Moment bounds for a square of two-orbital ions with seven electrons

The cluster has eight orbitals and seven electrons, with model parameters in eV:
- ions A, B, C and D: orbitals a and b at ε = 0; U = 5, J = 0.8
Each atom has Σ εᵢnᵢ + U Σ nᵢ↑nᵢ↓, plus Kanamori's (U − 5J/2)nᵢnⱼ − 2J Sᵢ·Sⱼ + J(c†ᵢ↑c†ᵢ↓cⱼ↓cⱼ↑ + h.c.) for each pair of its orbitals. The hopping −t Σσ (c†ᵢσ cⱼσ + h.c.) has t = 0.4 for A(a)–B(a), B(a)–C(a), C(a)–D(a) and A(a)–D(a); t = 0.2 for A(b)–B(b), B(b)–C(b), C(b)–D(b) and A(b)–D(b).

E(S) is this finite model's lowest energy with total spin S, measured from 7.8 eV, the rounded minimum without hopping. Do high-degree operators on single atoms or bilinears between atoms give the better lower bound?

Bounds are rounded outwards (lower ones down, upper ones up, after a tiny safety margin that can shift even round values). Gaps and percentages come from the printed numbers.

Writing n(s) for n electrons with spin s, the interacting atoms have these lowest energies at and near their fillings:
- A, B, C and D: 0(0) at 0; 1(1/2) at 0; 2(0) at 4.2; 2(1) at 2.6; 3(1/2) at 11

Without hopping, a lowest state has 1(1/2) on A, 2(1) on B, 2(1) on C and 2(1) on D, at 2.6 + 2.6 + 2.6. With it, numerical eigenvectors give E(1/2) ≤ −0.7464, E(3/2) ≤ −0.7962, E(5/2) ≤ −0.8038 and E(7/2) ≤ −0.7999. For certified lower bounds we minimize ⟨H⟩ over symmetric moments that make ⟨X†Y⟩ positive semidefinite for X and Y in one list for the whole cluster, in a state annihilated by Σnᵢ − 7, by the total Sᶻ − S and S⁺, and by operators that lead to an impossible sector. The list always has 1, c, c† and the bilinears within each atom.

One route adds the bilinears between atoms, which gives the D, Q and G conditions. The other makes each interacting atom's density matrix positive, and adds the spin-½ parts of its cubic operators c†cc and quintic ones c†c†ccc, with adjoints, in which just one orbital, a hopping one, appears an odd number of times. For example, with A's orbitals numbered in order, the commutator of c₁↑ with that atom's energy is 5n₁↓c₁↑ + 2.6n₂↑c₁↑ + 3.4n₂↓c₁↑ − 0.8S⁻₂c₁↓ + 0.8c†₁↓c₂↓c₂↑. Spin dressing adds Sᶻc↑ + S⁻c↓, with an ion's spin and another atom's hopping electron.

constraints | moments for each S | seconds | E(3/2) ≥ | E(5/2) ≥ | E(7/2) ≥ | gap/|E(5/2)|
atomic density matrices | 85, 85, 85 | 0.4 | −2.401 | −2.001 | −0.8001 | 149%
those + cubic | 197, 197, 197 | 0.6 | −1.301 | −1.151 | −0.8001 | 43%
those + cubic + quintic | 437, 437, 437 | 1.7 | −1.242 | −1.111 | −0.8001 | 38%
DQG | 260, 260, 260 | 1.1 | −1.618 | −1.333 | −0.8001 | 66%
DQG + atomic density matrices | 265, 265, 265 | 1.2 | −1.169 | −0.8688 | −0.8001 | 8.1%
both routes | 585, 585, 585 | 3.9 | −1.087 | −0.8340 | −0.8001 | 3.8%
both + spin dressing | 773, 773, 773 | 9.4 | −0.974 | −0.8327 | −0.8001 | 3.6%

For the sextet, which hopping takes down to −0.804 eV, DQG leaves 1.7 times the gap that the atomic route does. The trial states put the octet 3.9 meV above the sextet, and the table proves at least 3.7 meV. These are some uncertified optimal moments for S = 5/2, each rounded on its own, where a hop is Σσ (c†c + h.c.).

mean of | first row | with cubic | DQG | last row | trial state, symmetrized
electrons in A(a) | 1.000 | 0.782 | 0.858 | 0.762 | 0.750
electrons in A(b) | 0.750 | 0.968 | 0.892 | 0.988 | 1.000
spin squared on A | 1.688 | 1.660 | 1.641 | 1.672 | 1.676
hop A(a)–B(a) | 1.000 | 0.654 | 0.347 | 0.529 | 0.528
hop A(b)–B(b) | 0.500 | 0.262 | 0.146 | 0.090 | 0.047
spin product of A and B | 0.165 | 0.176 | 0.135 | 0.254 | 0.271

Scaling every hopping changes the comparison as follows, leaving out S = 7/2 (within 1 meV throughout).

S | factor | E(S) ≤ | with cubic | gap | DQG | gap
3/2 | 0.25 | −0.1697 | −0.284 | 67% | −1.036 | 510%
3/2 | 0.5 | −0.3579 | −0.600 | 68% | −1.184 | 231%
3/2 | 2 | −1.8899 | −2.896 | 53% | −2.812 | 49%
3/2 | 4 | −5.1343 | −6.697 | 30% | −6.014 | 17%
5/2 | 0.25 | −0.1856 | −0.2606 | 40% | −0.982 | 429%
5/2 | 0.5 | −0.3817 | −0.544 | 43% | −1.062 | 178%
5/2 | 2 | −1.7644 | −2.483 | 41% | −2.192 | 24%
5/2 | 4 | −4.7957 | −5.588 | 17% | −4.899 | 2.2%